Ranking eight arrangements of He₂H₂⁴⁺ at R = 1.5 bohr

Two electrons (three for doublets and quartets) move in the continuum around fixed charges Z = 2, 2, 1 and 1. In atomic units Ĥ is the sum of h = −∇²/2 − ΣZ/r for each electron and the Coulomb energies among the electrons and among the centres. With R = 1.5, the shapes are:
(a) H(1), He(1), He(2) and H(2) lie on a line in that order, with spacing R (D∞h)
(b) He(1), H(1), H(2) and He(2) lie on a line in that order, with spacing R (D∞h)
(c) He(1), H(1), He(2) and H(2) lie on a line in that order, with spacing R (C∞v)
(d) He(1), He(2), H(1) and H(2) lie on a line in that order, with spacing R (C∞v)
(e) He(1), H(1), H(2) and He(2) go round a rectangle, whose side He(1)–H(1) is R and whose side H(1)–H(2) is 5R/4 (C2v, in the yz plane)
(f) He(1), H(1), He(2) and H(2) go round a rectangle, whose side He(1)–H(1) is R and whose side H(1)–He(2) is 5R/4 (C2h)
(g) He(1), He(2), H(1) and H(2) go round a rectangle, whose side He(1)–He(2) is R and whose side He(2)–H(1) is 5R/4 (C2v, in the yz plane)
(h) He(1), H(1), H(2) and He(2) go round a rectangle, whose side He(1)–H(1) is R and whose side H(1)–H(2) is 3R/2 (C2v, in the yz plane)
How are their lowest singlets, triplets, doublets and quartets ordered?

Bounds are rounded outwards (lower ones down, upper ones up). Widths come from the printed bounds.

Each shape's own Coulomb energy, and certified bounds on its lowest one-electron levels, are:

shape | centres' energy | lower bounds on the levels of h
(a) | 2·2/1.5 + 4/1.5 + 2·2/3 + 1/4.5 ≈ 6.889 | 1σg −4.603, 1σu −3.863, 2σg −2.475
(b) | 1/1.5 + 2·2/1.5 + 2·2/3 + 4/4.5 ≈ 5.556 | 1σg −3.565, 1σu −3.505, 2σg −2.804
(c) | 3·2/1.5 + 1/3 + 4/3 + 2/4.5 ≈ 6.111 | 1σ −4.043, 2σ −3.633, 3σ −2.693
(d) | 1/1.5 + 2/1.5 + 4/1.5 + 2·2/3 + 2/4.5 ≈ 6.444 | 1σ −4.457, 2σ −3.600, 3σ −2.709
(e) | 2·2/1.5 + 1/1.875 + 4/1.875 + 2·2/2.401 ≈ 6.999 | 1a₁ −4.427, 1b₂ −3.908, 2a₁ −2.977
(f) | 2·2/1.5 + 2·2/1.875 + 1/2.401 + 4/2.401 ≈ 6.882 | 1ag −4.280, 1bu −3.924, 2bu −2.859
(g) | 1/1.5 + 4/1.5 + 2·2/1.875 + 2·2/2.401 ≈ 7.133 | 1a₁ −4.637, 1b₂ −3.761, 2a₁ −3.121
(h) | 2·2/1.5 + 1/2.25 + 4/2.25 + 2·2/2.704 ≈ 6.368 | 1a₁ −4.117, 1b₂ −3.822, 2a₁ −2.759

The electrons' repulsion is positive, so filling those levels gives a lower bound, called bare. Bazley's bound restores part of the repulsion, by the Cauchy–Schwarz inequality 1/r₁₂ ≥ (Q r₁₂ Q)⁻¹ on a set Q of orbital pairs. Correlated Gaussians give the upper bound. If that lies below Bazley's bound ρ on the next level of the same symmetry (or a later one, if several are treated together), their residual, weighted by the inverse kinetic energy, gives a third lower bound (Temple and Lehmann). The lowest singlet has no node and so is totally symmetric, while for other spins the lower bounds are taken over every symmetry and Gaussians are tried in the likeliest. The leading configurations' weights are uncertified. Energies below include the centres' own, unrounded. Each enclosure's width is divided by the difference between the table's highest and lowest upper bounds, and braces group overlapping enclosures.

singlet | lowest found | bare | Bazley | best enclosure | width
(a) | ¹Σg⁺ (1σg)² 94% | −2.318 | −1.433 | [−1.39044054, −1.39043431] | 0.0013%
(b) | ¹Σg⁺ (1σg)² 57% | −1.575 | −1.258 | [−1.2528040, −1.2527893] | 0.0030%
(c) | ¹Σ⁺ 1σ 2σ 61% | −1.975 | −1.242 | [−1.230327, −1.229995] | 0.067%
(d) | ¹Σ⁺ (1σ)² 92% | −2.470 | −1.537 | [−1.4923443, −1.4922642] | 0.016%
(e) | ¹A₁ (1a₁)² 91% | −1.855 | −1.087 | [−1.0639952, −1.0639580] | 0.0075%
(f) | ¹Ag (1ag)² 86% | −1.678 | −1.013 | [−0.9951577, −0.9951039] | 0.011%
(g) | ¹A₁ (1a₁)² 95% | −2.142 | −1.238 | [−1.2014124, −1.2013889] | 0.0047%
(h) | ¹A₁ (1a₁)² 82% | −1.866 | −1.231 | [−1.2083152, −1.2082682] | 0.0095%

So (d) < (a) < (b) < (c) < (h) < (g) < (e) < (f), with (d) the lowest of these by at least 0.10182366. Of 28 comparisons with the upper bounds, the bare bounds settle 0, Bazley's 25 and the best 28. Without the centres' energy the order is (g) < (a) < (e) < (d) < (f) < (h) < (c) < (b).

triplet | lowest found | bare | Bazley | best enclosure | width
(a) | ³Σu⁺ 1σg 1σu 99% | −1.578 | −0.986 | [−0.97137515, −0.97136856] | 0.0011%
(b) | ³Σu⁺ 1σg 1σu 99% | −1.515 | −1.254 | [−1.24900741, −1.24900259] | 0.00078%
(c) | ³Σ⁺ 1σ 2σ 99% | −1.565 | −1.188 | [−1.1816224, −1.1815681] | 0.0088%
(d) | ³Σ⁺ 1σ 2σ 98% | −1.613 | −1.017 | [−1.0056949, −1.0056023] | 0.015%
(e) | ³B₂ 1a₁ 1b₂ over 99% | −1.336 | −0.800 | [−0.7931177, −0.7931012] | 0.0027%
(f) | ³Bu 1ag 1bu over 99% | −1.322 | −0.854 | [−0.8475334, −0.8475154] | 0.0029%
(g) | ³B₂ 1a₁ 1b₂ 99% | −1.266 | −0.641 | [−0.6299601, −0.6299421] | 0.0029%
(h) | ³B₂ 1a₁ 1b₂ over 99% | −1.571 | −1.118 | [−1.1031055, −1.1030934] | 0.0020%

So (b) < (c) < (h) < (d) < (a) < (f) < (e) < (g), with (b) the lowest of these by at least 0.06738019. Of 28 comparisons with the upper bounds, the bare bounds settle 0, Bazley's 28 and the best 28. Without the centres' energy the order is (a) < (e) < (g) < (f) < (h) < (d) < (c) < (b).

doublet | lowest found | bare | Bazley | best enclosure | width
(a) | ²Σu⁺ | −6.181 | −3.866 | [−3.7718, −3.7567] | 4.8%
(b) | ²Σu⁺ | −5.080 | −3.642 | [−3.6205, −3.5877] | 10%
(c) | ²Σ⁺ | −5.608 | −3.825 | [−3.7859, −3.7501] | 11%
(d) | ²Σ⁺ | −6.070 | −3.780 | [−3.7479, −3.6985] | 16%
(e) | ²B₂ | −5.763 | −3.628 | [−3.55874, −3.55337] | 1.7%
(f) | ²Bu | −5.602 | −3.650 | [−3.5931, −3.5687] | 7.8%
(g) | ²B₂ | −5.903 | −3.530 | [−3.4703, −3.4428] | 8.8%

No doublet was sought for (h). For the others {(c), (a)} < (d) < {(b), (f)} < (e) < (g). Of 21 comparisons with the upper bounds, the bare bounds settle 0, Bazley's 15 and the best 19. Without the centres' energy the order is (a) < (g) < (e) < (f) < (d) < (c) < (b).

quartet | lowest found | bare | Bazley | best enclosure | width
(a) | ⁴Σu⁺ | −4.053 | −2.513 | [−2.5058, −2.4770] | 4.2%
(b) | ⁴Σu⁺ | −4.319 | −3.179 | [−3.16661, −3.16110] | 0.81%
(c) | ⁴Σ⁺ | −4.258 | −2.868 | [−2.8664, −2.8416] | 3.6%
(d) | ⁴Σ⁺ | −4.322 | −2.878 | [−2.86729, −2.85795] | 1.4%
(e) | ⁴B₂ | −4.313 | −2.723 | [−2.70832, −2.70409] | 0.62%
(f) | ⁴Ag | −4.181 | −2.656 | [−2.6476, −2.6266] | 3.1%
(g) | ⁴B₂ | −4.387 | −2.742 | [−2.7338, −2.7203] | 2.0%

No quartet was sought for (h). For the others (b) < {(d), (c)} < (g) < (e) < (f) < (a), with (b) the lowest of these by at least 0.29381. Of 21 comparisons with the upper bounds, the bare bounds settle 0, Bazley's 19 and the best 20. Without the centres' energy the order is (g) < (e) < (f) < (a) < (d) < (c) < (b).